Cutting a C₂₃H₁₇ anion with four hexagons into fragments: lower bounds in the Hubbard model

The neutral parent is C₂₃H₁₇, with the SMILES [CH](c1ccccc1)c1cccc2cccc(-c3ccccc3)c12. Its 23 carbons, numbered in that order, have one π orbital each, and the 26 bonds are 1–2–…–7, 8–9–…–22, 1–8, 2–7, 8–23, 12–23, 16–23 and 17–22. The Hamiltonian is H = −t Σ hᵢⱼ + U Σ nᵢ↑nᵢ↓, where hᵢⱼ = Σσ (c†ᵢσ cⱼσ + h.c.) hops along a bond. Here t = 1 and U = 3, so energies are in units of t.

We bound E₀, the lowest energy of this finite lattice model with 24 π electrons, using interacting pieces of at most six atoms.

Bounds are rounded outwards (lower ones down, upper ones up, after a tiny safety margin that can shift even round values), unless marked “about”. Gaps and percentages come from the printed numbers.

From above, the best determinant found, which breaks spin symmetry with |n↑ − n↓| up to 0.59, gives −13.081 and a matrix-product state of bond dimension 300 gives E₀ ≤ −15.864, with a hopping energy of −28.1. For a lower bound, put xᵢ = nᵢ − 1 and qᵢ = xᵢ²/2. Since Σxᵢ = 1, the on-site terms equal 3Σqᵢ + 1.5, and any multiple μ(Σxᵢ − 1) can be subtracted. If H is cut into pieces, E₀ is at least the sum of their lowest eigenvalues, each taken over all electron numbers N and spins S (Anderson's bound).

Start with the bonds. Each term is shared equally among those of the 26 pieces that contain it. Here μ = 2.4, which leaves a constant of 3.9. Like pieces share a row.

piece | how many | N, S | energy ≥
−h₁₂ + 1.5q₁ + q₂ − 1.2x₁ − 0.8x₂ | 10 | 2, 0 | −1.492
−h₃₄ + 1.5(q₃ + q₄) − 1.2(x₃ + x₄) | 12 | 3, 1/2 | −1.451
−h₈,₂₃ + q₈ + q₂₃ − 0.8(x₈ + x₂₃) | 4 | 2, 0 | −1.562

So E₀ ≥ 3.9 − 10×1.492 − 12×1.451 − 4×1.562 = −34.680. The pieces' ground states disagree: ⟨q₃⟩ is 0.181 in {2, 3} but 0.250 in {3, 4} (the symmetry-averaged trial state has 0.150). Moving a little of a term to the piece where it contributes the higher energy raises the sum.

The next table tunes the shares, then adds a free-electron piece that spans the whole graph (its minimum is −Σ|one-electron levels|), and then lets overlapping pieces trade terms Sᵢ·Sⱼ, xᵢxⱼ and longer hops that cancel in the sum. Each entry has its own tuned μ. A linking piece is a bond that those rings miss, with its neighbours if that makes at most six.

pieces | how many | atoms in each | equal | tuned | free piece | trades | gap/hopping energy | seconds
bonds | 26 | 2 | −34.00 | −33.89 | −24.77 | −24.77 | 32% | 1.5
stars (an atom and its neighbours) | 23 | 3–4 | −20.98 | −19.22 | −19.22 | −18.97 | 11% | 3.5
connected triples | 35 | 3 | −22.87 | −21.64 | −20.53 | −20.18 | 15% | 4.3
hexagons with linking pieces | 7 | 5–6 | −18.78 | −17.72 | −17.62 | −17.31 | 5.1% | 13
connected sets of four | 54 | 4 | −22.90 | −18.60 | −18.60 | −17.91 | 7.3% | 38
bonds with all their neighbours | 26 | 4–6 | −20.79 | −18.30 | −18.30 | −17.41 | 5.5% | 41

For the hexagons with linking pieces, the three steps remove 36%, 3% and 11% of the equal shares' gap. Without the free piece, the tuned bonds do worse than simply dropping U, which gives about −31.45.

Here is a whole certificate on the hexagons with linking pieces, with the shares from the column “free piece” rounded. Here μ = 0.8, which leaves a constant of 2.3. A piece's slack is its mean in the trial state less its bound.

piece | copies | N, S | energy ≥ | slack
−0.75h₁₂ − 0.15h₁₈ − 0.5(h₂₃ + h₂₇) + 1.55q₁ + 2.2q₂ + 0.2(q₃ + q₇) + 0.1q₈ − 0.4x₁ − 0.25x₂ − 0.05(x₃ + x₇) − 0.1x₈ | 1 | 6, 1 | −1.470 | 0.197
−0.2h₁₂ − 0.75h₁₈ − 0.45h₈₉ − 0.55h₈,₂₃ + 1.45q₁ + 0.1q₂ + 2.3q₈ + 0.25q₉ + 0.45q₂₃ − 0.4x₁ − 0.1(x₂ + x₉) − 0.3x₈ − 0.05x₂₃ | 1 | 6, 0 | −1.488 | 0.229
−0.5(h₂₃ + h₂₇) − (h₃₄ + h₄₅ + h₅₆ + h₆₇) + 0.7q₂ + 2.8(q₃ + q₇) + 3(q₄ + q₅ + q₆) − 0.45x₂ − 0.75(x₃ + x₇) − 0.8(x₄ + x₅ + x₆) | 1 | 6, 0 | −3.698 | 0.085
−0.45h₈₉ − 0.25h₈,₂₃ − (h₉,₁₀ + h₁₀,₁₁) − 0.7h₁₁,₁₂ − 0.3h₁₂,₂₃ + 0.6q₈ + 2.75q₉ + 3(q₁₀ + q₁₁) + 1.5q₁₂ + 0.95q₂₃ − 0.35x₈ − 0.7x₉ − 0.8(x₁₀ + x₁₁) − 0.4x₁₂ − 0.3x₂₃ | 1 | 6, 0 | −2.687 | 0.299
−0.7h₁₂,₁₃ − 0.3(h₁₂,₂₃ + h₁₆,₂₃) − (h₁₃,₁₄ + h₁₄,₁₅) − 0.5h₁₅,₁₆ + 1.5q₁₂ + 3(q₁₃ + q₁₄) + 2.75q₁₅ + 0.65q₁₆ + 1.1q₂₃ − 0.4x₁₂ − 0.8(x₁₃ + x₁₄) − 0.7x₁₅ − 0.35(x₁₆ + x₂₃) | 1 | 6, 0 | −2.773 | 0.308
−0.4(h₁₅,₁₆ + h₁₇,₁₈ + h₁₇,₂₂) − 0.9h₁₆,₁₇ − 0.5h₁₆,₂₃ + 0.25q₁₅ + 2.35q₁₆ + 2.2q₁₇ + 0.2(q₁₈ + q₂₂) + 0.5q₂₃ − 0.1(x₁₅ + x₂₃) − 0.4x₁₆ − 0.2x₁₇ − 0.05(x₁₈ + x₂₂) | 1 | 7, 1/2 | −1.902 | 0.339
−0.6(h₁₇,₁₈ + h₁₇,₂₂) − (h₁₈,₁₉ + h₁₉,₂₀ + h₂₀,₂₁ + h₂₁,₂₂) + 0.8q₁₇ + 2.8(q₁₈ + q₂₂) + 3(q₁₉ + q₂₀ + q₂₁) − 0.6x₁₇ − 0.75(x₁₈ + x₂₂) − 0.8(x₁₉ + x₂₀ + x₂₁) | 1 | 6, 0 | −3.896 | 0.104
−0.05h₁₂ − 0.1(h₁₈ + h₈₉ + h₁₅,₁₆ + h₁₆,₁₇) − 0.2(h₈,₂₃ + h₁₆,₂₃) − 0.3(h₁₁,₁₂ + h₁₂,₁₃) − 0.4h₁₂,₂₃ − 0.05(x₈ + x₁₆) | 1 | free | −2.086 | 0.275

So E₀ ≥ 2.3 − 1.470 − 1.488 − 3.698 − 2.687 − 2.773 − 1.902 − 3.896 − 2.086 = −17.700. The slacks add up to 1.836, which is this certificate's gap, and 18% of that lies in the piece on {15, 16, 17, 18, 22, 23}. The best entry in the table of all the cuts gives −17.31 ≤ E₀ ≤ −15.864.